An electron in a spherical shell with a metal core: local-energy bounds

In effective atomic units, H = −½∇² − 1/(r² − 4) acts in the 3D continuum region 2 < r < 6, with ψ = 0 on both walls. The potential is the attraction to the electron's image in a grounded metal core. Bound E, the lowest level with ℓ = 0, from both sides. Levels are counted within that sector.

Bounds are rounded outwards (lower ones down, upper ones up). Gaps come from the printed numbers.

Put r = 2 + 4x and write the radial function as f(x)/r. On 0 < x < 1,
  Hf = [−(x + x²)f″ − 2f]/(32x + 32x²).
The boundary conditions are f(0) = 0 and f(1) = 0. If f > 0 inside, E lies between the extremes of the local energy e = Hf/f (Barta). For e to stay finite, f needs f″(0) = −2f′(0) and f″(1) = 0.

Degree 4 allows:
  f = x(1 − x)(3 − x²) = 3x − 3x² − x³ + x⁴,
  f′ = 3 − 6x − 3x² + 4x³,
  f″ = −6 − 6x + 12x²,
  (32x + 32x²)·Hf = 18x² − 4x³ − 14x⁴,
  e = (9 + 7x)/(48 + 48x − 16x² − 16x³).
Expand both polynomials in x^j(1 − x)^(3 − j):
j | numerator | denominator | ratio
0 | 9 | 48 | 0.1875
1 | 34 | 192 | 0.1771
2 | 41 | 224 | 0.1830
3 | 16 | 64 | 0.2500
The denominators are positive, so f has no other zero and e is a weighted mean of the ratios. Rows 1 and 3, rounded outwards, prove 0.1770 ≤ E ≤ 0.2500.

Degree 8 does better:
  f = x(1 − x)(467 − 166x² − 54x³ + 57x⁴ − 4x⁵ − 2x⁶) = 467x − 467x² − 166x³ + 112x⁴ + 111x⁵ − 61x⁶ + 2x⁷ + 2x⁸,
  f′ = 467 − 934x − 498x² + 448x³ + 555x⁴ − 366x⁵ + 14x⁶ + 16x⁷,
  f″ = −934 − 996x + 1344x² + 2220x³ − 1830x⁴ + 84x⁵ + 112x⁶,
  (32x + 32x²)·Hf = 2864x² − 16x³ − 3788x⁴ − 612x⁵ + 1868x⁶ − 200x⁷ − 116x⁸,
  e = (716 + 712x − 235x² − 388x³ + 79x⁴ + 29x⁵)/(3736 + 3736x − 1328x² − 1760x³ + 24x⁴ + 424x⁵ − 48x⁶ − 16x⁷).
Expand both polynomials in x^j(1 − x)^(7 − j):
j | numerator | denominator | ratio
0 | 716 | 3736 | 0.191649
1 | 5724 | 29888 | 0.191515
2 | 19073 | 99544 | 0.191604
3 | 34177 | 178400 | 0.191575
4 | 35477 | 185184 | 0.191577
5 | 21304 | 111152 | 0.191665
6 | 6852 | 35760 | 0.191611
7 | 913 | 4768 | 0.191485
Rows 7 and 5, rounded outwards, prove 0.191484 ≤ E ≤ 0.191666.

The next level in the sector is Δ ≈ 0.887 higher. Polynomials fitted to flatten e about a numerical solution's energy, checked exactly, give:
degree | lower | upper | gap/Δ | seconds
6 | 0.1904 | 0.1929 | 0.0028 | 0.008
8 | 0.191584 | 0.191598 | 1.6e-5 | 0.01
10 | 0.19159038 | 0.19159131 | 1.0e-6 | 0.01
12 | 0.191590824 | 0.191590852 | 3.2e-8 | 0.02

At E ≈ 0.1916 the eigenfunction's series begins x − x² − 0.355x³ + 0.237x⁴ + 0.250x⁵, and f/467 begins x − x² − 0.355x³ + 0.240x⁴ + 0.238x⁵. The printed f of degree 8 has ⟨r⟩ ≈ 3.882, against 3.882 for the eigenfunction (both uncertified). Its bounds are 2.1e-4 Δ apart, while its mean energy agrees with E to 1e-8 Δ.

Local-energy bounds on the lowest level at four values of ℓ:
ℓ | lower | upper
0 | 0.19159 | 0.19160
1 | 0.26510 | 0.26511
2 | 0.40666 | 0.40667
3 | 0.60690 | 0.60691
So E lies below every level of ℓ = 1, 2 and 3.